Cutting a seven-site cluster with 13 bonds into fragments: lower bounds in the extended Hubbard model

The seven sites have one orbital each, and the 13 bonds are 1–2, 3–4–5–6–7, 1–3, 1–4, 1–5, 1–6, 1–7, 3–7, 4–6 and 5–7. The Hamiltonian is H = −t Σ hᵢⱼ + U Σ nᵢ↑nᵢ↓ + V Σ (nᵢ − 1)(nⱼ − 1), where hᵢⱼ = Σσ (c†ᵢσ cⱼσ + h.c.) hops along a bond. Here t = 1, U = 4 and V = 2 on the bonds, so energies are in units of t.

We bound E₀, the lowest energy of this finite lattice model with seven electrons, using interacting pieces of at most five sites.

Bounds are rounded outwards (lower ones down, upper ones up, after a tiny safety margin that can shift even round values). Gaps and percentages come from the printed numbers.

From above, the best determinant found gives −5.786 and a Lanczos vector of spin 1/2 over 1225 determinants gives E₀ ≤ −6.351, with a hopping energy of −8.63. For a lower bound, put xᵢ = nᵢ − 1 and qᵢ = xᵢ²/2. Since Σxᵢ = 0, the on-site terms equal 4Σqᵢ, and any multiple μΣxᵢ can be subtracted. If H is cut into pieces, E₀ is at least the sum of their lowest eigenvalues, each taken over all electron numbers N and spins S (Anderson's bound).

Start with the triangles and squares with linking pieces. A linking piece is a bond that those rings miss, with its neighbours if that makes at most six. Each term is shared equally among those of the 12 pieces that contain it. Here μ = 0. Like pieces share a row.

piece | how many | N, S | energy ≥
−h₁₂ + (1/2)q₁ + 4q₂ + 2x₁x₂ | 1 | 2, 0 | −1.8790
−(1/2)h₁₃ − (1/3)(h₁₄ + h₃₄) + (1/2)q₁ + q₃ + (2/3)q₄ + x₁x₃ + (2/3)(x₁x₄ + x₃x₄) | 2 | 3, 1/2 | −1.3772
−(1/3)(h₁₄ + h₁₅ + h₄₅) + (1/2)q₁ + (2/3)(q₄ + q₅) + (2/3)(x₁x₄ + x₁x₅ + x₄x₅) | 5 | 2, 0 or 3, 1/2 | −1.0474
−(1/3)(h₃₄ + h₃₇ + h₄₅ + h₅₇) + q₃ + (2/3)(q₄ + q₅ + q₇) + (2/3)(x₃x₄ + x₃x₇ + x₄x₅ + x₅x₇) | 2 | 4, 0 | −1.7731
−(1/3)(h₄₅ + h₄₆ + h₅₆) + (2/3)(q₄ + q₅ + q₆) + (2/3)(x₄x₅ + x₄x₆ + x₅x₆) | 2 | 2, 0 or 3, 1/2 | −1.0001

So E₀ ≥ −1.8790 − 2×1.3772 − 5×1.0474 − 2×1.7731 − 2×1.0001 = −15.4168. The pieces' ground states disagree: ⟨h₁₄⟩ is 0.62 in {1, 3, 4} but 1.32 in {1, 4, 6} (the symmetry-averaged trial state has 0.43), and ⟨q₄⟩ is 0.107 in {1, 3, 4} but 0.411 in {3, 4, 6, 7} (the trial state has 0.239). Moving a little of a term to the piece where it contributes the higher energy raises the sum.

The next table tunes the shares, then adds a free-electron piece that spans the whole graph (its minimum is −Σ|one-electron levels|), and then lets overlapping pieces trade terms Sᵢ·Sⱼ, xᵢxⱼ and longer hops that cancel in the sum. Each entry has its own tuned μ.

pieces | how many | sites in each | equal | tuned | free piece | trades | gap/hopping energy | seconds
bonds | 13 | 2 | −32.80 | −32.69 | −19.84 | −19.84 | 156% | 1.1
connected triples | 24 | 3 | −17.24 | −14.08 | −9.30 | −9.26 | 34% | 3.1
triangles and squares with linking pieces | 12 | 2–4 | −15.42 | −14.03 | −9.30 | −9.25 | 34% | 1.1
connected sets of four | 25 | 4 | −13.92 | −9.66 | −8.26 | −7.91 | 18% | 5.4
fused triangles and squares (joined in pairs where they share a bond) with linking pieces | 6 | 2–5 | −9.93 | −9.16 | −8.18 | −7.72 | 16% | 2.2

For the fused triangles and squares with linking pieces, the three steps remove 22%, 27% and 13% of the equal shares' gap.

Here is a whole certificate on the fused triangles and squares with linking pieces, with the shares from the column “free piece” rounded. Here μ = −0.12. Copies are images under the symmetries of H. A piece's slack is its mean in the symmetry-averaged trial state less its bound.

piece | copies | N, S | energy ≥ | slack
−0.04h₁₂ + 0.24q₁ + 4q₂ − 0.16x₁ − 0.2x₂ + 2x₁x₂ | 1 | 2, 0 | −0.043 | 0.109
−0.13h₁₃ − 0.12(h₁₄ + h₁₅ + h₁₇ + h₃₄ + h₃₇ + h₄₅ + h₅₇) + 0.96q₁ + 1.96q₃ + 0.67(q₄ + q₇) + 0.25q₅ − 0.07x₁ − 0.02x₃ − 0.04(x₄ + x₇) − 0.03x₅ + x₁x₃ + 0.49(x₁x₄ + x₁x₇) + 0.24x₁x₅ + 0.84(x₃x₄ + x₃x₇) + 0.04(x₄x₅ + x₅x₇) | 2 | 5, 1/2 | −0.385 | 0.266
−0.03(h₁₄ + h₁₅ + h₁₆) − 0.05(h₄₅ + h₄₆) − 0.08h₅₆ + 0.92q₁ + 1.12q₄ + 0.9(q₅ + q₆) + 0.34x₁ + 0.3x₄ + 0.31(x₅ + x₆) + 1.02x₁x₄ + 0.88(x₁x₅ + x₁x₆) + 1.01(x₄x₅ + x₄x₆) + 0.76x₅x₆ | 2 | 4, 0 | −0.201 | 0.235
−0.16(h₃₄ + h₃₇) − 0.24(h₄₅ + h₄₆ + h₅₇ + h₆₇) − 0.53h₅₆ + 0.08q₃ + 1.54(q₄ + q₇) + 1.95(q₅ + q₆) − 0.1(x₃ + x₄ + x₇) − 0.16(x₅ + x₆) + 0.32(x₃x₄ + x₃x₇) + 0.95(x₄x₅ + x₄x₆ + x₅x₇ + x₆x₇) + 0.48x₅x₆ | 1 | 5, 1/2 | −1.010 | 0.222
−0.96h₁₂ − 0.74h₁₃ − 0.73(h₁₄ + h₁₇) − 0.82(h₁₅ + h₁₆) − 0.6(h₃₄ + h₃₇) − 0.59(h₄₅ + h₄₆ + h₅₇ + h₆₇) − 0.31h₅₆ − 0.26x₁ + 0.32x₂ + 0.26x₃ − 0.31(x₅ + x₆) | 1 | free | −5.986 | 0.528

So E₀ ≥ −0.043 − 2×0.385 − 2×0.201 − 1.010 − 5.986 = −8.211. The slacks of all copies add up to 1.861, which is this certificate's gap up to rounding, and 29% of that lies in the piece on {1, 3, 4, 5, 7} and its image. The best entry in the table of all the cuts gives −7.72 ≤ E₀ ≤ −6.351.